The hyperfine ground state of a copper complex with 11 nuclei

A spin 1/2, S₁, has H = Σ A S₁·I (model values, MHz) with 1 × ⁶³Cu (I = 3/2, A = 6), 8 × ¹H (I = 1/2, A = 3) and 2 × ¹H (I = 1/2, A = −4). Bound the lowest energy E₀.

Bounds are rounded outwards (lower ones down, upper ones up), term by term in the sums for δ. Errors come from the printed bounds.

E₀ is at least the sum of the minima of H's parts, and for spins a ≤ b a dot product lies between −a(b+1) and ab. Nucleus by nucleus, E₀ ≥ −6×(1/2)×(3/2 + 1) − 8×3×(1/2)×(1/2 + 1) − 2×4×(1/2)×(1/2) = −27.5.

Call the groups' total spins S₂ to S₄. A star of bonds has no sign problem, so by Perron–Frobenius the ground state has each at its largest size, K = 3/2 for S₂, 8×1/2 = 4 for S₃ and 2×1/2 = 1 for S₄. Lieb–Mattis gives its total spin, S = |3/2 + 4 − 1 − 1/2| = 4. The collinear state gives E₀ ≤ −(1/2)×(6×3/2 + 3×4 + 4×1) = −12.5, and group by group E₀ ≥ −6×(1/2)×(3/2 + 1) − 3×(1/2)×(4 + 1) − 4×(1/2)×1 = −17.

Slice the couplings into nested layers, each with one coupling to a sum of spins S(…):
  3 S₁·S₂ ≥ −3×(1/2)×(3/2 + 1) = −3.75
  3 S₁·S(2,3) ≥ −3×(1/2)×(11/2 + 1) = −9.75
  −4 S₁·S₄ ≥ −4×(1/2)×1 = −2
So E₀ ≥ −15.5.

The negative couplings give at least −2, and the positive ones can be treated better. For spin 1/2 and A > 0 the ground state has every group up and the central spin down, mixed with single flip-flops. Its energy is −ΣAK/2 − δ, where the secular equation reads δ = Σ A²K/(2ΣAK + 2δ − A). Here 2ΣAK = 42 and A²K = 6²×3/2 = 54, 3²×4 = 36. The right side falls with δ, so upper and lower bounds alternate, starting from half the largest A:
  δ ≤ 3 gives δ ≥ 54/42 + 36/45 ≥ 1.285 + 0.8 = 2.085
  δ ≥ 2.085 gives δ ≤ 54/40.17 + 36/43.17 ≤ 1.345 + 0.834 = 2.179
  δ ≤ 2.179 gives δ ≥ 54/40.358 + 36/43.358 ≥ 1.338 + 0.8302 = 2.1682
  δ ≥ 2.1682 gives δ ≤ 54/40.3364 + 36/43.3364 ≤ 1.3388 + 0.8308 = 2.1696
So E₀ ≥ −2 − (42/4 + 2.1696) = −14.6696.

From above, couple spins of sizes a and b to c (a ⊗ b → c), step by step. In a coupled state Sᵢ acts as gᵢS(X) (projection theorem), with g = 1 at first. Joining X to Y adds the energy G times the product S(X)·S(Y), where G = Σ A gᵢgⱼ over the bonds between them:
  Align S(1,4) to 3/2: g = 1/3 for spin 1/2 and 2/3 for spin 1, inner bonds −4×0.5 = −2.
  Align S(2,3) to 11/2: g = 3/11 for spin 3/2 and 8/11 for spin 4.
  S(1,4) with S(2,3), 3/2 ⊗ 11/2 → 4: product (20 − 3.75 − 35.75)/2 = −9.75, G = 6×(3/11)×(1/3) + 3×(1/3)×(8/11) = 14/11, energy −273/22.
So E₀ ≤ −2 − 273/22 = −317/22, with S = 4.

Diagonalizing 15 states certifies −14.640 ≤ E₀ ≤ −14.639 MHz. Measured from the upper end, and relative to the 2.139 that it gains below the collinear state, the errors are 601% for nuclei, 110% for groups, 40% for layers, 1.4% for δ and 11% for the coupled state. At total Sᶻ = 4, ⟨Sᶻ⟩ ≈ −0.390 for S₁, 1.357 for S₂, 3.828 for S₃ and −0.796 for S₄, which add up to it apart from rounding.